An off-centre donor in a parabolic well and a parallel magnetic field

The confinement has ω_x = 0.25, and B = 0.5 lies along z. In effective atomic units and without spin, H = ½(p + A)² + 0.03125(x − 1)² − 1/r, with A = (0, ½x, 0). Enclose E, the lowest level with odd parity under z → −z, in the 3D continuum.

Bounds, including intermediate ones, are rounded outwards (lower ones down, upper ones up). Gaps and percentages come from the printed numbers.

Expanded, H = H₀ − 1/r with H₀ = ½p² + (5/32)x² − 0.0625x + ½x p_y + 0.03125. Its normal modes have Ω⁴ − 0.3125Ω² = 0, or Ω = 0 and 0.5590, and motion along z is free. So its spectrum in the sector starts at E₀ ≈ 0.2795.

By the diamagnetic inequality in the half-space z > 0, 0.345(p + A)² − 1/r ≥ −0.125/0.69. The rest of H is at least 0.1041, so E ≥ −0.0771. Giving 0.08p² to the attraction puts its level n = 2 at −0.125/0.16. Then H₀ − 0.08p² has Ω⁴ − 0.2625Ω² = 0, or Ω = 0 and 0.5123; and a classical minimum of −0.1, so it's at least 0.1561. Together, E ≥ −0.6252. From above, the trial function r e^(−λr) with nℓ, m = 2p, 0 has ⟨H⟩ = 0.5λ² − 0.5λ + 0.03125 + (15/64)/λ², and λ = 0.99 gives E ≤ 0.2655.

To prove E ≥ ε, show that H − ε has no negative eigenvalue. For a share t of the kinetic energy, write H − ε = [t(p² + λ²)/2 − 1/r] + W. The bracket is diagonal in the Sturmians, which are Coulomb functions with the common exponent λ and ⟨1/r⟩ = 1. Its entries are tλn − 1, with n = radial nodes + ℓ + 1, so only the first few are negative. If W ≥ 0, then W ≥ WP(PWP)⁻¹PW for any projector P (Aronszajn), and with P on a few Sturmians that leaves a finite matrix. For one function φ, with w = ⟨s, Wφ⟩ on each Sturmian s, the determinant changes sign, so that one negative eigenvalue is lifted, if ⟨φ, Wφ⟩ + Σw²/(tλn − 1) < 0. Sturmians left out of a table have w = 0.

Take t = 0.17, λ = 2.2 and ε = −0.3. Then H₀ − 0.085p² has Ω⁴ − 0.259375Ω² = 0, or Ω = 0 and 0.50929; and a classical minimum of −17/120, so it's at least 0.11297. That is at least ε + tλ²/2 = 0.1114, so W ≥ 0. For the single Sturmian φ with nℓ, m = 2p, 0,
  Wφ = [3.652/r − 2.08875 + (5/32)x² − 0.0625x + ½x p_y]φ.
The table has each operator's element between s and φ at λ = 1. By scaling, w is their sum with the weights −2.08875/2.2 ≈ −0.94943, 0.15625/2.2³ ≈ 0.014674, −0.0625/2.2² ≈ −0.012913 and 0.5/2.2 ≈ 0.22727, plus 3.652 for s = φ.
s (nℓ, m) | overlap | x² | x | x p_y | w | tλn − 1 | w²/(tλn − 1)
2p, 0 | 2 | 3 | 0 | 0 | 1.797 | −0.252 | −12.81
3p, 0 | −1 | −9/2 | 0 | 0 | 0.8834 | 0.122 | 6.397
3d, 1 | 0 | 0 | −3√2/2 | 0 | 0.02739 | 0.122 | 0.0061
3d, −1 | 0 | 0 | 3√2/2 | 0 | −0.02739 | 0.122 | 0.0061
4p, 0 | 0 | 9√10/10 | 0 | 0 | 0.04176 | 0.496 | 0.0035
4d, 1 | 0 | 0 | √3/2 | 0 | −0.01118 | 0.496 | 2.5e-4
4d, −1 | 0 | 0 | −√3/2 | 0 | 0.01118 | 0.496 | 2.5e-4
4f, 2 | 0 | 2√3 | 0 | √3/2 | 0.2477 | 0.496 | 0.1237
4f, 0 | 0 | −6√10/5 | 0 | 0 | −0.05568 | 0.496 | 0.0063
4f, −2 | 0 | 2√3 | 0 | −√3/2 | −0.1460 | 0.496 | 0.04298
5p, 0 | 0 | −3√5/10 | 0 | 0 | −0.009844 | 0.87 | 1.1e-4
5f, 2 | 0 | −√6/2 | 0 | 0 | −0.01797 | 0.87 | 3.7e-4
5f, 0 | 0 | 3√5/5 | 0 | 0 | 0.01969 | 0.87 | 4.5e-4
5f, −2 | 0 | −√6/2 | 0 | 0 | −0.01797 | 0.87 | 3.7e-4
The last column and ⟨φ, Wφ⟩ = 1.797 add up to −4.4 < 0. That lifts the bracket's only negative entry, so E ≥ −0.3.

Now P takes all Sturmians with n ≤ N. The upper bound is Rayleigh–Ritz's in the same shells, with its own λ, and both are checked in interval arithmetic.
N | functions | λ | t | lower | upper | gap/binding | seconds, given λ
2 | 1 | 2.3 | 0.16 | −0.27 | 0.27 | 2.7 | 0.02
3 | 4 | 2 | 0.15 | −0.12 | 0.24 | 1.8 | 0.02
4 | 10 | 2 | 0.13 | −0.05 | 0.134 | 0.91 | 0.02
6 | 35 | 2 | 0.106 | 0.019 | 0.098 | 0.39 | 0.04
8 | 84 | 2 | 0.095 | 0.049 | 0.0839 | 0.17 | 0.06
11 | 220 | 2 | 0.089 | 0.0684 | 0.0786 | 0.050 | 0.2
15 | 560 | 2 | 0.086 | 0.0755 | 0.0771 | 0.0079 | 2
With E₀ ≈ 0.27951, the binding energy obeys 0.2024 ≤ E₀ − E ≤ 0.2041, and relative gaps use its lower end. The earlier lower bounds fall short of the best upper one by 76% (diamagnetic inequality), 347% (shared kinetic energy) and 186% (one-function projection).

Keeping only the lowest angular momenta, at N = 11 and the same λ, with t searched afresh:
max ℓ | its weight in ψ at N = 15 (uncertified) | lower | upper
1 | 0.6497 | −0.23 | 0.24
2 | 0.1086 | −0.10 | 0.23
3 | 0.1580 | −0.006 | 0.123
4 | 0.0330 | 0.004 | 0.116
5 | 0.0326 | 0.039 | 0.093

The best Ritz function's moments (uncertified), with the first trial's in brackets, are ⟨1/r⟩ ≈ 0.344 (0.495), ⟨x²⟩ ≈ 1.51 (1.53), ⟨y²⟩ ≈ 2.13 (1.53), ⟨z²⟩ ≈ 11.1 (4.59), ⟨x⟩ ≈ 0.632 (0) and ⟨L_z⟩ ≈ −0.0321 (0).

Other levels, bounded the same way:
sector | level | lower | upper | level − E ≥ | ≤
even in z | 1 | −0.39839 | −0.39837 | −0.47549 | −0.47387

Varying B:
B | E₀ | binding at least | at most
0.175 | 0.1526 | 0.17215 | 0.17240
0.35 | 0.2151 | 0.1889 | 0.1903
0.5 | 0.2795 | 0.2024 | 0.2041